Glauber dynamics of the Ising ferromagnet in a field on the pyrochlore lattice

Every site of the pyrochlore lattice (each site has 6 neighbours) has a spin + or −. A configuration's weight has a factor 4/3 per bond with equal spins and 5 per +. At rate 1 each site is redrawn given the rest. Bound the generator's least nonzero decay rate Δ, for all large periodic systems whose sides are multiples of 6 cells.

All bounds and ranges are rounded outwards (lower limits down, upper ones up). The percentage width comes from the printed bounds.

Dobrushin's bound. A one-site difference between two coupled copies heals at rate 1. It spreads to a neighbour no faster than its influence, the total variation by which it changes that neighbour's law. So Δ ≥ 1 − Σ influence. Throughout, outside neighbours are treated as independent, even if shared or adjacent, which only adds cases. A site's law, as one neighbour (the partner) changes, with one row for each value of its odds:
other neighbours | odds +:− without the partner | P(+) if the partner is +, − | influence (decimals rounded up)
+++++ | 5120:243 | 20480/21209, 1280/1361 | 0.0252
++++− | 320:27 | 1280/1361, 80/89 | 0.0417
+++−− | 20:3 | 80/89, 5/6 | 35/534
++−−− | 15:4 | 5/6, 45/61 | 35/366
+−−−− | 135:64 | 45/61, 405/661 | 0.1250
−−−−− | 1215:1024 | 405/661, 3645/7741 | 0.1419
With the largest influences rounded up, 1 − (6·0.1419) gives Δ ≥ 0.1486.

Pairs. Minus the generator is a sum H of projectors hₓ = 1 − (conditional average over site x), which commute unless adjacent, so H² ≥ H + Σ{h,h′} over bonds. Also {h,h′} ≥ −c(h + h′), with c the two sites' maximal correlation given the rest. The largest distinct values:
their odds without each other | joint weights | c²
1215:1024, 1215:1024 | [[1476225,933120], [933120,1048576]] | 0.02012
So the largest c equals the largest influence, and this gains nothing on Dobrushin.

The coefficient of h may depend on the other sites, which h leaves alone. An exact check shows {h,h′} + ah + a′h′ ≥ 0 with these a, listed by the site's odds without its partner, for partner +, −:
5120:243 → 0.06, −0.03; 320:27 → 0.07, −0.04; 1215:1024 → 0.76, 0.06; 20:3 → 0.1, −0.05; 135:64 → 0.3, −0.08; 15:4 → 0.17, −0.07
Over its bonds, a site's a add up to 6·0.06 = 0.36 amid ++++++; −0.03 + 5·0.07 = 0.32 amid +++++−; −2·0.04 + 4·0.1 = 0.32 amid ++++−−; −3·0.05 + 3·0.17 = 0.36 amid +++−−−; 2·0.3 − 4·0.07 = 0.32 amid ++−−−−; 0.76 − 5·0.08 = 0.36 amid +−−−−−; 6·0.06 = 0.36 amid −−−−−−. The largest possible sum is 0.36, so Δ ≥ 0.64.

Clusters. A semidefinite program shares the products in H² among the bonds and the connected sets of k sites, so that each set's Σb{h,h′} + Σah is ≥ 0 for every boundary. Then Δ ≥ 1 − Σa, summed over the sets that contain a site.
k | shapes | boundary cases | Δ ≥ (each a constant) | Δ ≥ (each a depends on the neighbours) | unknowns in the latter | seconds
2 | 1 | 21 | 0.1489 | 0.686 | 12 | 0.06
3 | 2 | 161 | 0.210 | 0.738 | 57 | 0.4
4 | 3 | 881 | 0.322 | 0.773 | 125 | 9.7
Without the positive products of non-neighbours, k = 4 gives 0.740.

Upper bound. Δ ≤ ⟨H²⟩/⟨H⟩ for any test function. Take Σεₓuₓ, with u = 1, −1 on +, − and ε of one sign. With dₓ = hₓuₓ, the ratio is 1 + 2Σ_bonds Re(ε*ε′)⟨dd′⟩/Σ_sites |ε|²⟨d²⟩. Each average lies between its extremes over all boundary conditions of a surrounding patch:
patch | ⟨d²⟩ | ⟨dd′⟩ | Δ ≤
10 sites (0.03 s) | 0.154 to 0.267 | −0.0138 to −0.0045 | 0.899
14 sites (0.04 s) | 0.155 to 0.239 | −0.0107 to −0.0045 | 0.888
20 sites (0.5 s) | 0.156 to 0.197 | −0.00828 to −0.0046 | 0.860
Per cell, the last is 1 + (−24·0.0046)/(4·0.197). So 0.773 ≤ Δ ≤ 0.860, a width of 10% of the upper bound.